Casimir bounds for Cr₆Fe₂ as an 8-site fragment of the triangular lattice

Sites 1, 2, 3, 6, 7, 8 are Cr³⁺ (s = 3/2); sites 4, 5 are Fe³⁺ (s = 5/2). H = Σ J Sᵢ·Sⱼ over 11 bonds (model values, cm⁻¹):
J = 30 on 4–5
J = 12 on 1–4, 2–5, 3–4, 4–7, 5–6, 5–8
J = 6 on 1–3, 2–6, 3–7, 6–8
Bound E₀, the lowest of its 147,456 energies, by splitting H into solvable pieces.

Bounds are rounded outwards (lower ones down, upper ones up). Gaps, the slack and its shares come from the printed numbers.

If H is a sum of pieces, E₀ is at least the sum of their lowest eigenvalues. S(A) sums the spins on the sites A, so S(A)² = Σ s(s+1) + 2Σ Sᵢ·Sⱼ. Two such spins of sizes a and b, coupled to c (written a ⊗ b → c), have S(A)·S(B) = [c(c+1) − a(a+1) − b(b+1)]/2. Images are under the 8 symmetries generated by (2 8) and (1 2)(3 6)(4 5)(7 8).

Minimizing each bond, E₀ ≥ −4×6×(3/2)×(3/2 + 1) − 6×12×(3/2)×(5/2 + 1) − 30×(5/2)×(5/2 + 1) = −730.5. That would need S₄·S(1,3,5,7) = −3×5.25 − 8.75 = −24.5, below its minimum −20.

A star is a site with some of its neighbours. A linear program shares the couplings among stars:
  12 S₄·S(1,3,5,7) ≥ −12×(5/2)×(7 + 1) = −240; likewise S₅·S(2,4,6,8)
  6 S₃·S(1,7) ≥ −6×(3/2)×(3 + 1) = −36; likewise S₆·S(2,8)
  6 S₄·S₅ ≥ −6×(5/2)×(5/2 + 1) = −52.5
Pairs in several pieces get their full J: 2×12 + 6 = 30 on 4–5 (and pairs equivalent by symmetry). So E₀ ≥ −2×240 − 2×36 − 52.5 = −604.5. No weights do better: ⟨Sᵢ·Sⱼ⟩ = −3 on 1–3, 2–6, 3–7, 6–8; −3.75 on 1–4, 2–5, 3–4, 4–7, 5–6, 5–8; −8.75 on 4–5 obeys all such inequalities at this energy. But it makes S(1,3,4)² = 16.25 + 2×(−3 − 2×3.75) = −4.75, below its minimum 0.75.

Adding triangles:
  3 S(1,3,4)² ≥ 3×(1/2)×(3/2) = 2.25; likewise S(2,5,6)², S(3,4,7)² and S(5,6,8)²
  6 S₄·S(1,5) ≥ −6×(5/2)×(4 + 1) = −75; likewise S₄·S(5,7), S₅·S(2,4) and S₅·S(4,8)
  6 S₄·S₅ ≥ −6×(5/2)×(5/2 + 1) = −52.5
Pairs in several pieces get their full J: 2×6 = 12 on 1–4, 3–4; 5×6 = 30 on 4–5 (and pairs equivalent by symmetry). Subtract the squares' s(s+1) terms, 24×3.75 + 12×8.75 = 195. So E₀ ≥ 4×2.25 − 4×75 − 52.5 − 195 = −538.5. Bicliques such as S(1,7)·S(3,4) gain nothing.

S(A)², S(B)² and S(A)·S(B) commute, so mixed pieces are solvable too, bonded or not:
  12 S₄·S(1,3,5,7) + (36/17) S(1,3,5,7)² is least at 5/2 ⊗ 7 → 9/2: 12×(−20) + (36/17)×56 = −2064/17 [2 images]
  −(36/17) S₄·S(2,6) + (15/17) S(2,6)² is least at 5/2 ⊗ 3 → 11/2: −(36/17)×(15/2) + (15/17)×12 = −90/17 [4 images]
  −(36/17) S₁·S₅ ≥ −(36/17)×(3/2)×(5/2) = −135/17; likewise S₂·S₄, S₄·S₈ and S₅·S₇
  −(72/17) S₁·S₇ ≥ −(72/17)×(3/2)×(3/2) = −162/17; likewise S₂·S₈
  6 S₄·S₅ ≥ −6×(5/2)×(5/2 + 1) = −105/2
Pairs in several pieces get their full J: 72/17 + 30/17 = 6 on 1–3; 72/17 − 2×36/17 = 0 on 1–5, 3–5; 72/17 − 72/17 = 0 on 1–7; 2×12 + 6 = 30 on 4–5 (and pairs equivalent by symmetry). Subtract the squares' s(s+1) terms, (72/17)×(35/4) + (336/17)×(15/4) = 1890/17. So E₀ ≥ −2×2064/17 − 4×90/17 − 4×135/17 − 2×162/17 − 105/2 − 1890/17 = −957/2.

Any state's mean energy bounds E₀ from above. A collinear state with 2, 4, 6, 8 down frustrates 1–3, 2–6, 3–7, 6–8 and gives −187.5 − 6×45 + 4×13.5 = −403.5. In a coupled state Sᵢ acts as gᵢS(A) (projection theorem), with g = 1 at first. Joining A to B adds the energy K times the product S(A)·S(B), where K = Σ J gᵢgⱼ over the bonds between them:
  Align S(1,3,5,7) to 7: g = 3/14 for s = 3/2 and 5/14 for s = 5/2, inner bonds 2×6×2.25 = 27.
  Align S(2,4,6,8) to 7: g = 3/14 for s = 3/2 and 5/14 for s = 5/2, inner bonds 2×6×2.25 = 27.
  S(1,3,5,7) with S(2,4,6,8), 7 ⊗ 7 → 0: product (0 − 56 − 56)/2 = −56, K = 6×12×(3/14)×(5/14) + 30×(5/14)×(5/14) = 915/98, energy −3660/7.
So E₀ ≤ 2×27 − 3660/7 = −3282/7, with S = 0.

method | certified E₀ | relative gap to −469.433
11 bonds | ≥ −730.50 | 56%
+ 34 stars | ≥ −604.50 | 29%
+ 4 triangles | ≥ −538.50 | 15%
+ 2 bicliques | ≥ −538.50 | 15%
13 pieces as above | ≥ −478.50 | 1.9%
SDP, ⟨O†O⟩ ≥ 0 for O linear in the spins (10 moments, <0.1 s) | ≥ −584.94 | 25%
SDP, O quadratic (109 moments, <0.1 s) | ≥ −469.479 | 0.0098%
collinear | ≤ −403.50 | 14%
coupled | ≤ −468.85 | 0.12%
matrix-product state (6 multiplets kept, S = 0, 0.3 s) | ≤ −469.433 | 0

Uncertified ⟨Sᵢ·Sⱼ⟩, averaged over images, in the matrix-product state (coupled state in brackets): 2.25 (2.25) on 1–3, −4.22 (−4.29) on 1–4, −4.22 (−4.29) on 3–4, −7.33 (−7.14) on 4–5. The last split's slack, −469.433 + 478.5 = 9.067, divides among its pieces by how far their means in that state (from unrounded correlations) exceed their minima:
piece | mean | minimum | share with images
6 S₄·S₅ | −43.95 | −52.5 | 94%
12 S₄·S(1,3,5,7) + (36/17) S(1,3,5,7)² | −121.24 | −2064/17 | 4%
−(36/17) S₄·S(2,6) + (15/17) S(2,6)² | −5.263 | −90/17 | 1%
−(36/17) S₁·S₅ | −7.926 | −135/17 | 1%
−(72/17) S₁·S₇ | −162/17 | −162/17 | 0%